Boundary terms in a cluster bound for the Hubbard model with correlated hopping on the orthogonal-dimer chain at n = 3/8

Spin-½ electrons move on an infinite one-dimensional lattice with sites A, B, C and D in each cell. Each cell's bonds, with the far end's cell offset in brackets, are of three types:
  α (sides): A–B, A–C, B–D, C–D
  β (dimers): B–C
  γ (dimers): D–A(1)
Each site has three bonds.

  H = Σ_bonds [−t T_ij + κ(X_ij + X_ji)] + Σ_sites U d_i,

with T_ij = Σ_σ (c†_iσ c_jσ + h.c.), n_i = n_i↑ + n_i↓, d_i = n_i↑ n_i↓ and X_ij = Σ_σ (c†_iσ c_jσ + h.c.) n_i,−σ. Here t = 1, κ = 0.4 and U = 2. There are n = 3/8 electrons per site, or 3/2 per cell, and e is the ground-state energy per site.

Take the cluster A0 B0 C0 D0 A1, with sites numbered 1 to 5 in that order. Sites are named by position, so B1 is site B of cell 1. Which equalities between the means of equivalent operators raise its lower bound on e most, starting from equal weights?

Bounds are rounded outwards (lower ones down, upper ones up). Gaps and percentages come from the printed numbers.

Averaging a ground state over the lattice's symmetries keeps its energy and gives equivalent terms equal means. The equivalent sites are A ~ D and B ~ C. So if a cluster operator h has the same total coefficient, for each type of term, as one cell of H − μ Σ n_i, then 4e − 1.5μ = ⟨h⟩, which is at least the lowest level λ of h over all sectors of particle number and Sᶻ. Each bound has its own best μ, and a cluster's means refer to a mixture of the lowest states of h with the right density. The cluster has the bonds α 12 13 24 34, β 23, γ 45. Equal weights give
  h = −(T_12 + T_13 + T_23 + T_24 + T_34 + T_45) + (4/3)(d_1 + d_4 + d_5) + 2(d_2 + d_3) + 0.4(X_12 + X_13 + X_21 + X_23 + X_24 + X_31 + X_32 + X_34 + X_42 + X_43 + X_45 + X_54) − μ[(2/3)(n_1 + n_4 + n_5) + (n_2 + n_3)],
and e ≥ −0.9860 at μ ≈ −1.98. The largest sector has 100 states. Some of the means that should agree are (uncertified)
  d_1 0.008, d_4 0.022, d_5 0.001;
  T_12 0.743, T_24 0.808;
  X_12 0.067, X_42 0.146;
  X_21 0.081, X_24 0.108;
  X_45 0.071, X_54 0.014;
  n_1 0.398, n_4 0.514, n_5 0.202.

Upper bounds come from trial states. Uncorrelated sites, filled at random so as to minimize just the on-site terms, have energy 0. A Hartree–Fock state (local spins up to 0.10, a net spin of 0.06 per site) gives e ≤ −0.8289. Matrix-product states of bond dimension 16, 40 and 100 give e ≤ −0.8829, −0.8845 and −0.8848. A gap is the distance from a lower bound to −0.8848, relative to the energy 0.8848 gained over the uncorrelated sites.

If operators F and G are equivalent in the lattice, a multiple of F − G may be added to h, and the best one forces ⟨F⟩ = ⟨G⟩. Below, operators are averaged over the permutations generated by (2 3). We write S_i for the spin at i, Y_ij = Σ_σ (c†_iσ c_jσ + h.c.)(n_i,−σ − n_j,−σ)² and S_ij = ½ c†_i σ c_j + h.c. (σ being the Pauli matrices). For the five types of operator whose means disagree most, among simple ones on up to three orbitals, imposing just the most violated relation gives
  n_4 − n_5, with mean 0.312: e ≥ −0.9624;
  Y_24 − Y_12, with mean 0.106: e ≥ −0.9816;
  n_4 T_23 − n_1 T_23, with mean 0.105: e ≥ −0.9808;
  X_42 − X_12, with mean 0.079: e ≥ −0.9826;
  S_1·S_23 − S_4·S_23, with mean 0.078: e ≥ −0.9808.
Each step below makes such trials and keeps the best, reoptimizing all coefficients. An arrow is a translation, and ~ another symmetry.
step | F | G | their sites | ⟨F⟩, ⟨G⟩ before | both after | lower bound | its rise as a share of the starting gap
1 | n_4 | n_5 | D0 ~ A1 | 0.514, 0.202 | 0.395 | −0.9624 | 23%
2 | n_4 T_23 | n_1 T_23 | D0 B0 C0 ~ A0 B0 C0 | 0.175, 0.111 | 0.149 | −0.9598 | 2.6%
3 | n_1 | n_5 | A0 → A1 | 0.423, 0.367 | 0.385 | −0.9576 | 2.2%
4 | X_45 | X_54 | D0 A1 ~ A1 D0 | 0.088, 0.041 | 0.072 | −0.9550 | 2.6%
5 | X_41 | X_14 | D0 A0 ~ A0 D0 | 0.096, 0.081 | 0.090 | −0.9548 | 0.2%

Steps 2 and 5 bring in operators that h did not contain. Rounded to three decimals, the final certificate, at μ = −1.896, adds to h
  0.147(n_4 − n_5) + 0.713(n_4 T_23 − n_1 T_23) + 0.407(n_1 − n_5) + 0.363(X_45 − X_54) + 0.14(X_41 − X_14).
With 0, 1, 2, … electrons the lowest levels are about 0.00, −0.975, −0.975, −0.18, 1.33, 3.89, 6.18, 10.56, 14.76, 19.07, 23.17. The proved minimum gives e ≥ [−0.9753 − 1.896 × 1.5]/4 ≥ −0.9549. A separate certificate, not shown, has less rounded coefficients, and its own minimum over all particle numbers gives −0.9548.

Optimizing the weights of H's terms imposes 8 relations and gives −0.9546. Whole families, with P_ij = c†_i↑ c†_i↓ c_j↓ c_j↑ + h.c. and R_kij = c†_k↑ c†_k↓ (c_i↓ c_j↑ + c_j↓ c_i↑) + h.c., add next to nothing to that. The trials were of n_i n_j, S_i·S_j, P_ij, X_ij, Y_ij, n_i d_j, d_i d_j, n_k T_ij, S_k·S_ij, R_kij, d_k T_ij, n_k n_i n_j, n_k S_i·S_j and d_k S_i·S_j, alone and in combination.

The gap 0.0698 of the best bound splits among the terms of H by the difference of their uncertified means:
term | coefficient per site | mean in the bound | in the best trial state | part of the gap
T_ij on α bonds | −1 | 0.7063 | 0.6737 | 0.0326
X_ij on α bonds with i on A and D | 0.4 | 0.0725 | 0.0655 | −0.0028
T_ij on β bonds | −0.25 | 0.7065 | 0.7429 | −0.0091
X_ij on β bonds | 0.2 | 0.0758 | 0.0825 | 0.0013
T_ij on γ bonds | −0.25 | 0.7204 | 0.5074 | 0.0533
X_ij on γ bonds | 0.2 | 0.0694 | 0.0449 | −0.0049
Three smaller terms, not listed, make up −0.0006.

Result: −0.9546 ≤ e ≤ −0.8848, a gap of 7.9%. The lower bound comes from optimizing the weights of H's terms, by a separate certificate that is not shown. The best mean-field energy found, −0.8289, is too high by 0.0559 to 0.1257.